Exact dimer ground states of a spin-(1, 1, ½, ½) chain with two dimers per cell

Each cell n ∈ ℤ has spins aₙ, bₙ, cₙ and dₙ of lengths 1, 1, ½ and ½ (ħ = 1), in that order. With Tₙ = aₙ + bₙ and Uₙ = cₙ + dₙ,

H = D + λV, D = Σₙ [0.5 Tₙ² + Uₙ²], V = Σₙ [cₙ·Tₙ₊₁ − aₙ·Uₙ].

Singlets on these dimers have energy 0. Bracket the range −λ₋ ≤ λ ≤ λ₊ in which no state is lower.

Bounds are rounded outwards (lower ones down, upper ones up), but values after ≈ are rounded to the nearest. Percentages come from the printed bounds.

If C is a spin, or a sum of spins, outside a dimer of total spin T, and has length at most ℓ, then −r T²/2 ≤ C·T ≤ ℓ T²/2, with r = 1 for ℓ = ½ and ℓ + 1 otherwise, the triplet being the worst case. H ≥ 0 as long as each dimer's term in D pays for its terms in λV.

For λ > 0, the terms of V, grouped by dimer, obey cₙ₋₁·Tₙ ≥ −Tₙ²/2 and −aₙ·Uₙ ≥ −Uₙ²/2, so λ₊ ≥ 1.

Any state with ⟨λV⟩ < 0 wins once |λ| > ⟨D⟩/|⟨V⟩|. Trial states that gained little or nothing are left out. As a product state that repeats every cell, couple b₂ with c₁ to total spin ½, pointing down, so that ⟨c₁·b₂⟩ = −1, ⟨bᶻ₂⟩ = −2/3 and ⟨cᶻ₁⟩ = 1/6; point a₁, d₁ up. Per cell this has ⟨D⟩ = 3 and ⟨V⟩ = −3/2, so λ₊ ≤ 2. The best state of a finite run, with singlets elsewhere, gives λ₊ ≤ 1.6088 on a₁…b₂ (total spin 1) and 1.5718 on c₁…b₃ (1). Matrix-product states of bond dimension χ give λ₊ ≤ 1.7380/1.1298 ≤ 1.5384 (χ = 8), 1.5279/1.0001 ≤ 1.5278 (χ = 16) and 1.5400/1.0091 ≤ 1.5262 (χ = 32). Sharing each term among its copies in a cluster, equally or optimally, gives these lower bounds on λ₊:

best cluster tried of each length | equal shares | optimized | short of 1.5262 by | time
a₁…b₂ | 1.144 | 1.448 | 5.1% | 0.04 s
a₁…c₂ | 1.144 | 1.448 | 5.1% | 0.07 s
a₁…d₂ | 0.928 | 1.479 | 3.1% | 0.2 s
d₁…d₃ | 0.928 | 1.479 | 3.1% | 0.5 s
c₁…d₃ | 1.3099 | 1.492 | 2.2% | 2 s

So 1.492 ≤ λ₊ ≤ 1.5262. The lower bound comes from the row c₁…d₃, and the upper from the state with χ = 32, by separate certificates that are not printed.

For λ < 0, the terms of −V, grouped by dimer, obey −cₙ₋₁·Tₙ ≥ −(1/2) Tₙ²/2 and aₙ·Uₙ ≥ −2 Uₙ²/2, so λ₋ ≥ 1.

As a product state that repeats every two cells, couple a₁ with c₁ + d₁ (spin 1) to a singlet, so that, for example, ⟨a₁·c₁⟩ = −1; couple b₂ + d₂ (spin 3/2) with a₂ to total spin ½, pointing up, so that ⟨a₂·b₂⟩ = −5/3, ⟨a₂·d₂⟩ = −5/6, ⟨bᶻ₂⟩ = 5/9, ⟨dᶻ₂⟩ = 5/18 and ⟨aᶻ₂⟩ = −1/3; point b₁, c₂ up. Per cell this has ⟨D⟩ = 55/18 and ⟨V⟩ = 7/4, so λ₋ ≤ 110/63 ≈ 1.7460. Finite runs give λ₋ ≤ 1.6244 on a₁…d₁ (total spin 1), 1.5075 on c₁…d₂ (1), 1.4671 on a₁…d₂ (1) and 1.4542 on c₁…d₃ (1). Matrix-product states give λ₋ ≤ 2.8043/1.9488 ≤ 1.439 (χ = 8). Clusters give these lower bounds on λ₋:

best cluster tried of each length | equal shares | optimized | short of 1.439 by | time
c₁…d₂ | 0.944 | 1.394 | 3.1% | 0.03 s
b₁…d₂ | 0.944 | 1.394 | 3.1% | 0.05 s
a₁…d₂ | 1.266 | 1.406 | 2.3% | 0.1 s
d₁…d₃ | 1.266 | 1.406 | 2.3% | 0.5 s
c₁…d₃ | 1.105 | 1.418 | 1.5% | 3 s

So 1.418 ≤ λ₋ ≤ 1.439. The lower bound comes from the row c₁…d₃, and the upper from the state with χ = 8, by separate certificates that are not printed.